LiH₃⁴⁺ as a chain of two pairs: a lower bound from the local energy of a Jastrow function, built term by term from a shortlist

Two electrons move around these fixed nuclei, with positions (x, y, z) in bohr:
  1: charge 3 at (0, 0, −0.117)
  2: charge 1 at (0, 0, 0.383)
  3: charge 1 at (0, 0, 1.133)
  4: charge 1 at (0, 0, 1.633)
E is the ground-state energy. In atomic units, without the constant repulsion between the nuclei, H = −∇²/2 + V, where ∇ acts on the coordinates of both electrons, u is the distance between them, and V is 1/u plus the sum over electrons and nuclei of −(charge)/(distance). Write Δ for ∇².
A variational calculation with many Gaussians gives −13.935, a little above E (computed). The task is to prove a lower bound without a basis set.

Terms that are alike share a coefficient, and are written as sums:
  Σ is over all the nuclei
  Σ_A is over nucleus 1
  Σ_B is over nucleus 2
  Σ_C is over nucleus 3
  Σ_D is over nucleus 4
  Σ_K is over the pair (1, 2), 0.50 apart
Inside a sum, a is an electron's distance from the first nucleus and b from the second. So |∇a| = 1 and Δa = 2/a, and c = ∇a·∇b is the cosine of the angle between the directions to the two nuclei. Also r² = x² + y² + z². A term for one electron stands for its sum over both.
Terms for both electrons depend on u and, inside a sum, on the electrons' distances a₁ and a₂ from the nucleus, on Hylleraas's coordinates s = a₁ + a₂ and t = a₁ − a₂, and on the scalar product h of their positions measured from it. In those terms p = a₁a₂, and c is instead h/p, the cosine of the angle between the electrons. Then
  |∇s|² = 2, |∇t|² = 2, |∇u|² = 2, |∇h|² = (s² + t²)/2, ∇s·∇t = 0, ∇s·∇u = s(1 − c)/u, ∇s·∇h = sc, ∇t·∇u = t(1 + c)/u, ∇t·∇h = −tc, ∇u·∇h = −u, Δs = 2s/p, Δt = −2t/p, Δu = 4/u, Δh = 0.

The local energy of φ = exp(−S) is
  W = Hφ/φ = V + ΔS/2 − |∇S|²/2.
For any state ψ, integration by parts gives ⟨ψ|H − W|ψ⟩ = ∫|∇ψ − ψ∇φ/φ|²/2 ≥ 0, so E ≥ inf W (Barta's inequality). Here S must be finite inside the region. It may have cusps, but no kink across a surface, which would add a delta function to W. W is concave in the coefficients of S, so optimizing them is a convex problem with one constraint for each configuration, and only a few constraints are active. Adding a multiple of f to S changes W at the rate Δf/2 − ∇S·∇f. It can raise the best bound by at most its coefficient times the sum of these rates, weighted by the active constraints' Lagrange multipliers. Limits are for ε → 0⁺. Where W diverges, the constraint is that its leading coefficient is not negative, and the rates are those of that coefficient. The rates use the printed coefficients. Multipliers and optimized values are only computed. The multipliers add up to 1, apart from those where W diverges, and negligible ones are left out. “Proved” means that W ≥ the bound was verified for all configurations by interval arithmetic on boxes, with 1/r as a coordinate far away, and with each pole bounded through its coefficient. In six dimensions that is costly, so only the last S is proved. To keep it affordable, the optimization holds the coefficient of each pole at a nucleus above 0.036, and that of 1/u above 0.15. The proved bound is rounded down, and the gaps and the final percentage come from the printed energies.

Start with S = α Σ_A(a) + β Σ_B(a) + γ Σ_C(a) + δ Σ_D(a), a product of orbitals on all the nuclei. W's poles at the nuclei must not be negative, so α ≥ 3, β ≥ 1, γ ≥ 1 and δ ≥ 1. But far away all the ∇a are parallel, so |∇S|² tends to at least 72, and the best bound is only −36. S needs each cusp only near its own nucleus.

The first new term comes from a scan of logarithms and reciprocals of sums over the nuclei, with constants sized from the charges and the variational calculation. Every candidate in turn is added, with all the coefficients roughly optimized, and one is picked by how much of the gap to the computed E it closes, with a penalty for its length. The other candidates shown are sampled afterwards, favouring those that gain, but leaving out any that beat it or nearly tie.

Round 1. About 220 candidates are tried for a term ηf, including these:
  f = ln(2 Σ_A(exp(−2.5a)) + Σ_B(exp(−2.5a)) + Σ_C(exp(−2.5a)) + Σ_D(exp(−2.5a))).
  f = ln(0.03 Σ_A(exp(−2.5a)) + Σ_B(exp(−2.5a)) + Σ_C(exp(−2.5a)) + Σ_D(exp(−2.5a))).
  f = ln(Σ(exp(−2.5a))), for which, with m for the sum, ∇m = Σ((−2.5 exp(−2.5a))∇a), Δm = Σ((6.25 − 5/a) exp(−2.5a)) and Δf = Δm/m − |∇m|²/m².
With all the coefficients optimized again:
  f | best η | bound
  ln(2 Σ_A(exp(−2.5a)) + Σ_B(exp(−2.5a)) + Σ_C(exp(−2.5a)) + Σ_D(exp(−2.5a))) | −0.71 | −15.0
  ln(0.03 Σ_A(exp(−2.5a)) + Σ_B(exp(−2.5a)) + Σ_C(exp(−2.5a)) + Σ_D(exp(−2.5a))) | −1.1 | −19.2
  ln(Σ(exp(−2.5a))) | −0.73 | −15.2
Keep ln(2 Σ_A(exp(−2.5a)) + Σ_B(exp(−2.5a)) + Σ_C(exp(−2.5a)) + Σ_D(exp(−2.5a))), so that S = α Σ_A(a) + β Σ_B(a) + γ Σ_C(a) + δ Σ_D(a) + η ln(2 Σ_A(exp(−2.5a)) + Σ_B(exp(−2.5a)) + Σ_C(exp(−2.5a)) + Σ_D(exp(−2.5a))).
Refined further, the optimum has η ≈ −0.726, δ ≈ 0.0452, γ ≈ 0.146, β ≈ 0.0186 and α ≈ 1.49, and before rounding gives inf W ≈ −14.97 (computed), which leaves a gap of 1.0 to the computed E.
At the optimum, the active constraints are:
  (1) electron 1 at (0.22, 0, 0.02), 0.26 from nucleus 1; electron 2 at (−1.01, 0, 0.19), 1.0 from nucleus 2; u ≈ 1.2: multiplier 0.77
  (2) electron 1 at (0, 0, 0.54), 0.16 from nucleus 2; electron 2 at (0, 0, −0.33), 0.21 from nucleus 1; u ≈ 0.87: multiplier 0.23
  (3) electron 1 at (ε, 0, −0.117), on nucleus 1; electron 2 at (0.36, 0, 1.98), 0.50 from nucleus 4; u ≈ 2.1: εW → α − 2.13η − 3 (to three digits), multiplier 0.72

Later terms often gain nothing until others are there, so a larger search, which is not shown, first makes a shortlist. From about 320 simple terms, sized in the same way, it adds many to S, picking each to reduce the mean square of W's shortfall below a goal near the computed E. It then drops the least useful of them until nine are left, and repeats the adding and dropping twice more.
The later rounds go back to the S of round 1, and only decide in what order to add these terms, and when to stop. Each optimizes roughly with every unused one, then fully with the three that look best, and keeps the best of those. Their pairs are tried too, and the best pair is kept instead if it does clearly better and none of the three gains much alone. Only then are the pairs shown, without near-ties. A few other terms are drawn at random for comparison. They are never kept, and are left out if they nearly tie with the best of the three, or beat it.

Round 2. The shortlist has nine candidates for a term ζf, and these look best:
  f = Σ_B(u²/(2 + s)²), Δf = Σ_B(12/(2 + s)² − 8s(1 − c)/(2 + s)³ − 4su²/(p(2 + s)³) + 12u²/(2 + s)⁴).
  f = Σ_B(u/(2 + s)²), Δf = Σ_B(4/(u(2 + s)²) − 4s(1 − c)/(u(2 + s)³) − 4su/(p(2 + s)³) + 12u/(2 + s)⁴).
  f = Σ_B(u/(1 + s)), Δf = Σ_B(4/(u(1 + s)) − 2s(1 − c)/(u(1 + s)²) − 2su/(p(1 + s)²) + 4u/(1 + s)³).
With all the coefficients optimized again:
  f | rates at (1), (2), (3) | weighted sum | best ζ | bound
  Σ_B(u²/(2 + s)²) | −0.79, −0.86, 0 | −0.81 | −0.23 | −14.815
  Σ_B(u/(2 + s)²) | −0.34, −0.67, 0 | −0.42 | −0.88 | −14.770
  Σ_B(u/(1 + s)) | −1.7, −2.7, 0 | −1.9 | −0.18 | −14.772
Keep Σ_B(u/(2 + s)²), so that S = α Σ_A(a) + β Σ_B(a) + γ Σ_C(a) + δ Σ_D(a) + η ln(2 Σ_A(exp(−2.5a)) + Σ_B(exp(−2.5a)) + Σ_C(exp(−2.5a)) + Σ_D(exp(−2.5a))) + ζ Σ_B(u/(2 + s)²).
Refined further, the optimum has ζ ≈ −0.865, η ≈ −0.714, δ ≈ 0.17, γ ≈ −0.0557, β ≈ 0.056 and α ≈ 1.51, and before rounding gives inf W ≈ −14.77 (computed), which leaves a gap of 0.84.
At the optimum, the active constraints are:
  (1) electron 1 at (0.17, 0, −0.02), 0.20 from nucleus 1; electron 2 at (1.4, 0, 0.32), 1.4 from nucleus 2; u ≈ 1.3: multiplier 0.43
  (2) electron 1 at (0.18, 0, 0.02), 0.23 from nucleus 1; electron 2 at (0.05, 0, 2.62), 0.99 from nucleus 4; u ≈ 2.6: multiplier 0.35
  (3) electron 1 at (0.18, 0, −0.06), 0.19 from nucleus 1; electron 2 at (0.04, 0, 0.62), 0.24 from nucleus 2; u ≈ 0.69: multiplier 0.12
  (4) electron 1 at (0, 0, 0.56), 0.18 from nucleus 2; electron 2 at (0, 0, 2.72), 1.1 from nucleus 4; u ≈ 2.2: multiplier 0.1
  (5) electron 1 at (ε, 0, −0.117), on nucleus 1; electron 2 at (0.04, 0, 0.58), 0.20 from nucleus 2; u ≈ 0.70: εW → α − 2.13η − 3 (to three digits), multiplier 0.72

Round 3. The shortlist has eight candidates for a term κf, and these look best:
  f = ln(0.2 Σ_A(exp(−6a)) + Σ_B(exp(−6a)) + Σ_C(exp(−6a)) + Σ_D(exp(−6a))).
  f = Σ_A(t²/(2 + s + u)²), Δf = Σ_A(4/(2 + s + u)² − 4t²/(p(2 + s + u)²) − 8t²(2 + c)/(u(2 + s + u)³) − 4st²/(p(2 + s + u)³) + 12st²(1 − c)/(u(2 + s + u)⁴) + 24t²/(2 + s + u)⁴).
  f = ln(Σ_A(exp(−4a)) + 0.5 Σ_B(exp(−4a)) + Σ_C(exp(−4a)) + Σ_D(exp(−4a))).
Others, for comparison:
  f = Σ(1/((0.3 + a₁²)(0.3 + a₂²))).
  f = √(0.5 + r²), Δf = 3/√(0.5 + r²) − r²/((0.5 + r²)√(0.5 + r²)).
  f = ln(30 Σ_A(exp(−6a)) + Σ_B(exp(−6a)) + Σ_C(exp(−6a)) + Σ_D(exp(−6a))).
With all the coefficients optimized again:
  f | rates at (1), (2), (3), (4), (5) | weighted sum | best κ | bound
  ln(0.2 Σ_A(exp(−6a)) + Σ_B(exp(−6a)) + Σ_C(exp(−6a)) + Σ_D(exp(−6a))) | 13, 12, −7.1, 1.8, −4.8 | 5.7 | 0.012 | −14.73
  Σ_A(t²/(2 + s + u)²) | −0.50, −0.31, −0.16, −0.056, −0.15 | −0.46 | −1.3 | −14.55
  ln(Σ_A(exp(−4a)) + 0.5 Σ_B(exp(−4a)) + Σ_C(exp(−4a)) + Σ_D(exp(−4a))) | 4.0, 5.7, −9.0, 5.5, −3.7 | 0.52 | 0.17 | −14.74
  Σ(1/((0.3 + a₁²)(0.3 + a₂²))) | 2.0, 1.8, −36, −0.54, 0 | −2.9 | no gain (meaning under about 1% of what is left to gain)
  √(0.5 + r²) | −0.79, −1.6, 1.3, −3.1, 0 | −1.1 | −0.30 | −14.66
  ln(30 Σ_A(exp(−6a)) + Σ_B(exp(−6a)) + Σ_C(exp(−6a)) + Σ_D(exp(−6a))) | 1.5, 4.5, −13, 13, −6.0 | −2.4 | −0.050 | −14.70
Keep Σ_A(t²/(2 + s + u)²), so that S = α Σ_A(a) + β Σ_B(a) + γ Σ_C(a) + δ Σ_D(a) + η ln(2 Σ_A(exp(−2.5a)) + Σ_B(exp(−2.5a)) + Σ_C(exp(−2.5a)) + Σ_D(exp(−2.5a))) + ζ Σ_B(u/(2 + s)²) + κ Σ_A(t²/(2 + s + u)²).
Refined further, the optimum has κ ≈ −1.28, ζ ≈ −1.42, η ≈ −0.759, δ ≈ 0.111, γ ≈ 0.0602, β ≈ −0.0357 and α ≈ 1.42, and before rounding gives inf W ≈ −14.55 (computed), which leaves a gap of 0.62.
At the optimum, the active constraints with the largest multipliers, apart from those where W diverges, are:
  (1) electron 1 at (0.21, 0, 0.57), 0.28 from nucleus 2; electron 2 at (0.3, 0, −0.03), 0.31 from nucleus 1; u ≈ 0.61: multiplier 0.28
  (2) electron 1 at (0.32, 0, 0.03), 0.35 from nucleus 1; electron 2 at (0.01, 0, 2.82), 1.2 from nucleus 4; u ≈ 2.8: multiplier 0.27
  (3) electron 1 at (0.14, 0.26, 0.05), 0.34 from nucleus 1; electron 2 at (1.19, 0, 0.26), 1.2 from nuclei 1 and 2; u ≈ 1.1: multiplier 0.25
  (4) electron 1 at (0, 0, 0.08), 0.20 from nucleus 1; electron 2 at (0.7/ε, 0, −0.7/ε), far away: multiplier 0.11

Round 4. The shortlist has seven candidates for a term νf, and these look best:
  f = Σ_K(b/(0.1 + a)), Δf = Σ_K(2/(b(0.1 + a)) − 2b/(a(0.1 + a)²) − 2c/(0.1 + a)² + 2b/(0.1 + a)³).
  f = Σ_A(t²u/(0.3 + s)³), Δf = Σ_A(4t²(2 + c)/(u(0.3 + s)³) + 4u/(0.3 + s)³ − 4t²u/(p(0.3 + s)³) + 6st²(c − 1)/(u(0.3 + s)⁴) − 6st²u/(p(0.3 + s)⁴) + 24t²u/(0.3 + s)⁵).
  f = Σ_K(ln(0.5 + ab)), Δf = Σ_K(2a/(b(0.5 + ab)) + 2b/(a(0.5 + ab)) + 2c/(0.5 + ab) − a²/(0.5 + ab)² − b²/(0.5 + ab)² − 2abc/(0.5 + ab)²).
Others, for comparison:
  f = Σ(t²/(1 + u)²), Δf = Σ(4/(1 + u)² − 4t²/(p(1 + u)²) − 8t²(2 + c)/(u(1 + u)³) + 12t²/(1 + u)⁴).
  f = Σ_C(ln(0.5 + a²)), Δf = Σ_C(6/(0.5 + a²) − 4a²/(0.5 + a²)²).
With all the coefficients optimized again:
  f | best ν | bound
  Σ_K(b/(0.1 + a)) | −0.0011 | −14.496
  Σ_A(t²u/(0.3 + s)³) | 0.097 | −14.503
  Σ_K(ln(0.5 + ab)) | 0.093 | −14.497
  Σ(t²/(1 + u)²) | −0.022 | −14.546
  Σ_C(ln(0.5 + a²)) | no gain
Some pairs, as νf + τg:
  f | g | best ν, τ | bound
  Σ_K(b/(0.1 + a)) | Σ_K(ln(0.5 + ab)) | −0.0012, 0.064 | −14.46
  Σ_K(b/(0.1 + a)) | Σ_A(t²u/(0.3 + s)³) | −0.0010, 0.098 | −14.45
  Σ_K(ln(0.5 + ab)) | Σ_A(t²u/(0.3 + s)³) | 0.096, 0.087 | −14.44
Keep Σ_K(ln(0.5 + ab)) and Σ_A(t²u/(0.3 + s)³), so that S = α Σ_A(a) + β Σ_B(a) + γ Σ_C(a) + δ Σ_D(a) + η ln(2 Σ_A(exp(−2.5a)) + Σ_B(exp(−2.5a)) + Σ_C(exp(−2.5a)) + Σ_D(exp(−2.5a))) + ζ Σ_B(u/(2 + s)²) + κ Σ_A(t²/(2 + s + u)²) + ν Σ_K(ln(0.5 + ab)) + τ Σ_A(t²u/(0.3 + s)³).
Refined further, the optimum has τ ≈ 0.0885, ν ≈ 0.0976, κ ≈ −1.32, ζ ≈ −1.68, η ≈ −0.675, δ ≈ 0.134, γ ≈ 0.0225, β ≈ −0.0153 and α ≈ 1.5, and before rounding gives inf W ≈ −14.44 (computed), which leaves a gap of 0.51.
At the optimum, the active constraints with the largest multipliers, apart from those where W diverges, are:
  (1) electron 1 at (0.17, 0, 0.12), 0.29 from nucleus 1; electron 2 at (0.46, 0, −0.55), 0.63 from nucleus 1; u ≈ 0.73: multiplier 0.41
  (2) electron 1 at (0.38, 0, −0.11), 0.38 from nucleus 1; electron 2 at (0.33, 0, 0.58), 0.38 from nucleus 2; u ≈ 0.69: multiplier 0.35
  (3) electron 1 at (0.1, 0.31, 0), 0.35 from nucleus 1; electron 2 at (0.97, 0, 0.34), 0.97 from nucleus 2; u ≈ 0.98: multiplier 0.13
  (4) electron 1 at (0.34, 0, −0.06), 0.34 from nucleus 1; electron 2 at (0, 0, 2.35), 0.72 from nucleus 4; u ≈ 2.4: multiplier 0.1

Round 5. The shortlist has five candidates for a term ξf, and these look best:
  f = Σ_B(u/(1 + s)).
  f = ln(Σ_A(exp(−4a)) + 0.5 Σ_B(exp(−4a)) + Σ_C(exp(−4a)) + Σ_D(exp(−4a))).
  f = Σ_K(b/(0.1 + a)).
With all the coefficients optimized again:
  f | best ξ | bound
  Σ_B(u/(1 + s)) | −0.65 | −14.42
  ln(Σ_A(exp(−4a)) + 0.5 Σ_B(exp(−4a)) + Σ_C(exp(−4a)) + Σ_D(exp(−4a))) | 0.15 | −14.41
  Σ_K(b/(0.1 + a)) | −0.0011 | −14.40
Some pairs, as ξf + θg:
  f | g | best ξ, θ | bound
  Σ_K(b/(0.1 + a)) | ln(Σ_A(exp(−4a)) + 0.5 Σ_B(exp(−4a)) + Σ_C(exp(−4a)) + Σ_D(exp(−4a))) | −0.00065, 0.083 | −14.39
  Σ_K(b/(0.1 + a)) | Σ_B(u/(1 + s)) | −0.0016, −0.83 | −14.38
Keep Σ_K(b/(0.1 + a)) and Σ_B(u/(1 + s)), so that S = α Σ_A(a) + β Σ_B(a) + γ Σ_C(a) + δ Σ_D(a) + η ln(2 Σ_A(exp(−2.5a)) + Σ_B(exp(−2.5a)) + Σ_C(exp(−2.5a)) + Σ_D(exp(−2.5a))) + ζ Σ_B(u/(2 + s)²) + κ Σ_A(t²/(2 + s + u)²) + ν Σ_K(ln(0.5 + ab)) + τ Σ_A(t²u/(0.3 + s)³) + ξ Σ_K(b/(0.1 + a)) + θ Σ_B(u/(1 + s)).
Refined further, the optimum has θ ≈ −0.882, ξ ≈ −0.00162, τ ≈ 0.117, ν ≈ 0.0723, κ ≈ −1.52, ζ ≈ 2.38, η ≈ −0.665, δ ≈ 0.0325, γ ≈ 0.156, β ≈ 0.0269 and α ≈ 1.49, and before rounding gives inf W ≈ −14.38 (computed), which leaves a gap of 0.45.
At the optimum, the active constraints with the largest multipliers, apart from those where W diverges, are:
  (1) electron 1 at (0.3, 0, −0.19), 0.31 from nucleus 1; electron 2 at (0.48, 0, 0.51), 0.50 from nucleus 2; u ≈ 0.72: multiplier 0.723
  (2) electron 1 at (0, 0, 0.08), 0.20 from nucleus 1; electron 2 at (0, 0, −0.6), 0.48 from nucleus 1; u ≈ 0.68: multiplier 0.15
  (3) electron 1 at (0.11, 0, 0.13), 0.27 from nucleus 1; electron 2 at (0.27, 0, −0.41), 0.40 from nucleus 1; u ≈ 0.56: multiplier 0.05
  (4) electron 1 at (0, 0, −0.2), 0.083 from nucleus 1; electron 2 at (0, 0, 0.6), 0.22 from nucleus 2; u ≈ 0.80: multiplier 0.04

Round 6. The shortlist has three candidates for a term ωf:
  f = ln(Σ_A(exp(−4a)) + 0.5 Σ_B(exp(−4a)) + Σ_C(exp(−4a)) + Σ_D(exp(−4a))).
  f = ln(0.2 Σ_A(exp(−6a)) + Σ_B(exp(−6a)) + Σ_C(exp(−6a)) + Σ_D(exp(−6a))).
  f = Σ_B(u²/(2 + s)²).
Another, for comparison:
  f = ln(0.03 Σ_A(exp(−4a)) + Σ_B(exp(−4a)) + Σ_C(exp(−4a)) + Σ_D(exp(−4a))).
With all the coefficients optimized again:
  f | best ω | bound
  ln(Σ_A(exp(−4a)) + 0.5 Σ_B(exp(−4a)) + Σ_C(exp(−4a)) + Σ_D(exp(−4a))) | 0.096 | −14.36
  ln(0.2 Σ_A(exp(−6a)) + Σ_B(exp(−6a)) + Σ_C(exp(−6a)) + Σ_D(exp(−6a))) | no gain
  Σ_B(u²/(2 + s)²) | 0.55 | −14.31
  ln(0.03 Σ_A(exp(−4a)) + Σ_B(exp(−4a)) + Σ_C(exp(−4a)) + Σ_D(exp(−4a))) | 0.014 | −14.37
Keep Σ_B(u²/(2 + s)²), so that S = α Σ_A(a) + β Σ_B(a) + γ Σ_C(a) + δ Σ_D(a) + η ln(2 Σ_A(exp(−2.5a)) + Σ_B(exp(−2.5a)) + Σ_C(exp(−2.5a)) + Σ_D(exp(−2.5a))) + ζ Σ_B(u/(2 + s)²) + κ Σ_A(t²/(2 + s + u)²) + ν Σ_K(ln(0.5 + ab)) + τ Σ_A(t²u/(0.3 + s)³) + ξ Σ_K(b/(0.1 + a)) + θ Σ_B(u/(1 + s)) + ω Σ_B(u²/(2 + s)²).
Refined further, the optimum has ω ≈ 0.53, θ ≈ −1.49, ξ ≈ −0.00126, τ ≈ 0.117, ν ≈ 0.0899, κ ≈ −1.58, ζ ≈ 4.27, η ≈ −0.662, δ ≈ 0.0687, γ ≈ 0.137, β ≈ 0.015 and α ≈ 1.49, and before rounding gives inf W ≈ −14.32 (computed), which leaves a gap of 0.39.
At the optimum, the active constraints with the largest multipliers, apart from those where W diverges, are:
  (1) electron 1 at (0.33, 0, −0.13), 0.33 from nucleus 1; electron 2 at (0.68, 0, 0.46), 0.68 from nucleus 2; u ≈ 0.69: multiplier 0.39
  (2) electron 1 at (0.12, 0, 0.15), 0.26 from nucleus 2; electron 2 at (0.32, 0, −0.3), 0.37 from nucleus 1; u ≈ 0.49: multiplier 0.26
  (3) electron 1 at (0, 0, −0.319), 0.20 from nucleus 1; electron 2 at (0, 0, 0.607), 0.22 from nucleus 2; u ≈ 0.93: multiplier 0.15
  (4) electron 1 at (0.15, 0, 0.03), 0.21 from nucleus 1; electron 2 at (−0.98, 0, 0.35), 0.98 from nucleus 2; u ≈ 1.2: multiplier 0.13

Round 7. The shortlist has two candidates for a term σf:
  f = ln(0.2 Σ_A(exp(−6a)) + Σ_B(exp(−6a)) + Σ_C(exp(−6a)) + Σ_D(exp(−6a))).
  f = ln(Σ_A(exp(−4a)) + 0.5 Σ_B(exp(−4a)) + Σ_C(exp(−4a)) + Σ_D(exp(−4a))).
Others, for comparison:
  f = Σ_K(1/(0.05 + ab)), Δf = Σ_K(−2a/(b(0.05 + ab)²) − 2b/(a(0.05 + ab)²) − 2c/(0.05 + ab)² + 2a²/(0.05 + ab)³ + 2b²/(0.05 + ab)³ + 4abc/(0.05 + ab)³).
  f = Σ_A(u³/(0.3 + s)³), Δf = Σ_A(24u/(0.3 + s)³ − 18su(1 − c)/(0.3 + s)⁴ − 6su³/(p(0.3 + s)⁴) + 24u³/(0.3 + s)⁵).
  f = Σ_B(u/(0.3 + s)), Δf = Σ_B(4/(u(0.3 + s)) − 2s(1 − c)/(u(0.3 + s)²) − 2su/(p(0.3 + s)²) + 4u/(0.3 + s)³).
  f = Σ_B(t²/(1 + s)³), Δf = Σ_B(4/(1 + s)³ − 4t²/(p(1 + s)³) − 6st²/(p(1 + s)⁴) + 24t²/(1 + s)⁵).
With all the coefficients optimized again:
  f | best σ | bound
  ln(0.2 Σ_A(exp(−6a)) + Σ_B(exp(−6a)) + Σ_C(exp(−6a)) + Σ_D(exp(−6a))) | 0.0083 | −14.31
  ln(Σ_A(exp(−4a)) + 0.5 Σ_B(exp(−4a)) + Σ_C(exp(−4a)) + Σ_D(exp(−4a))) | 0.10 | −14.29
  Σ_K(1/(0.05 + ab)) | no gain
  Σ_A(u³/(0.3 + s)³) | no gain
  Σ_B(u/(0.3 + s)) | 0.12 | −14.31
  Σ_B(t²/(1 + s)³) | −0.17 | −14.31
One pair, as σf + λg:
  f | g | best σ, λ | bound
  ln(Σ_A(exp(−4a)) + 0.5 Σ_B(exp(−4a)) + Σ_C(exp(−4a)) + Σ_D(exp(−4a))) | ln(0.2 Σ_A(exp(−6a)) + Σ_B(exp(−6a)) + Σ_C(exp(−6a)) + Σ_D(exp(−6a))) | 0.16, 0.024 | −14.25
Keep ln(Σ_A(exp(−4a)) + 0.5 Σ_B(exp(−4a)) + Σ_C(exp(−4a)) + Σ_D(exp(−4a))) and ln(0.2 Σ_A(exp(−6a)) + Σ_B(exp(−6a)) + Σ_C(exp(−6a)) + Σ_D(exp(−6a))), so that S = α Σ_A(a) + β Σ_B(a) + γ Σ_C(a) + δ Σ_D(a) + η ln(2 Σ_A(exp(−2.5a)) + Σ_B(exp(−2.5a)) + Σ_C(exp(−2.5a)) + Σ_D(exp(−2.5a))) + ζ Σ_B(u/(2 + s)²) + κ Σ_A(t²/(2 + s + u)²) + ν Σ_K(ln(0.5 + ab)) + τ Σ_A(t²u/(0.3 + s)³) + ξ Σ_K(b/(0.1 + a)) + θ Σ_B(u/(1 + s)) + ω Σ_B(u²/(2 + s)²) + σ ln(Σ_A(exp(−4a)) + 0.5 Σ_B(exp(−4a)) + Σ_C(exp(−4a)) + Σ_D(exp(−4a))) + λ ln(0.2 Σ_A(exp(−6a)) + Σ_B(exp(−6a)) + Σ_C(exp(−6a)) + Σ_D(exp(−6a))).
Refined further, the optimum has λ ≈ 0.0245, σ ≈ 0.164, ω ≈ 0.714, θ ≈ −1.83, ξ ≈ −0.00119, τ ≈ 0.098, ν ≈ 0.155, κ ≈ −1.46, ζ ≈ 5.62, η ≈ −1.07, δ ≈ 0.124, γ ≈ −0.0116, β ≈ 0.0241 and α ≈ 1.27, and before rounding gives inf W ≈ −14.25 (computed), which leaves a gap of 0.32.

With the coefficients rounded one at a time, optimizing the rest again, and with room left for the interval arithmetic,
  S = 1.265 Σ_A(a) + 0.03 Σ_B(a) − 0.01 Σ_C(a) + 0.13 Σ_D(a) − 1.06 ln(2 Σ_A(exp(−2.5a)) + Σ_B(exp(−2.5a)) + Σ_C(exp(−2.5a)) + Σ_D(exp(−2.5a))) + 5.5 Σ_B(u/(2 + s)²) − 1.4 Σ_A(t²/(2 + s + u)²) + 0.15 Σ_K(ln(0.5 + ab)) + 0.09 Σ_A(t²u/(0.3 + s)³) − 0.002 Σ_K(b/(0.1 + a)) − 1.8 Σ_B(u/(1 + s)) + 0.7 Σ_B(u²/(2 + s)²) + 0.16 ln(Σ_A(exp(−4a)) + 0.5 Σ_B(exp(−4a)) + Σ_C(exp(−4a)) + Σ_D(exp(−4a))) + 0.024 ln(0.2 Σ_A(exp(−6a)) + Σ_B(exp(−6a)) + Σ_C(exp(−6a)) + Σ_D(exp(−6a)))
is proved to give E ≥ −14.36. Less room was tried first, but a trial run of the proof failed or looked too costly. Without the electrons' repulsion the energy would be −15.750 (computed), so the bound recovers about 77% of what the repulsion adds.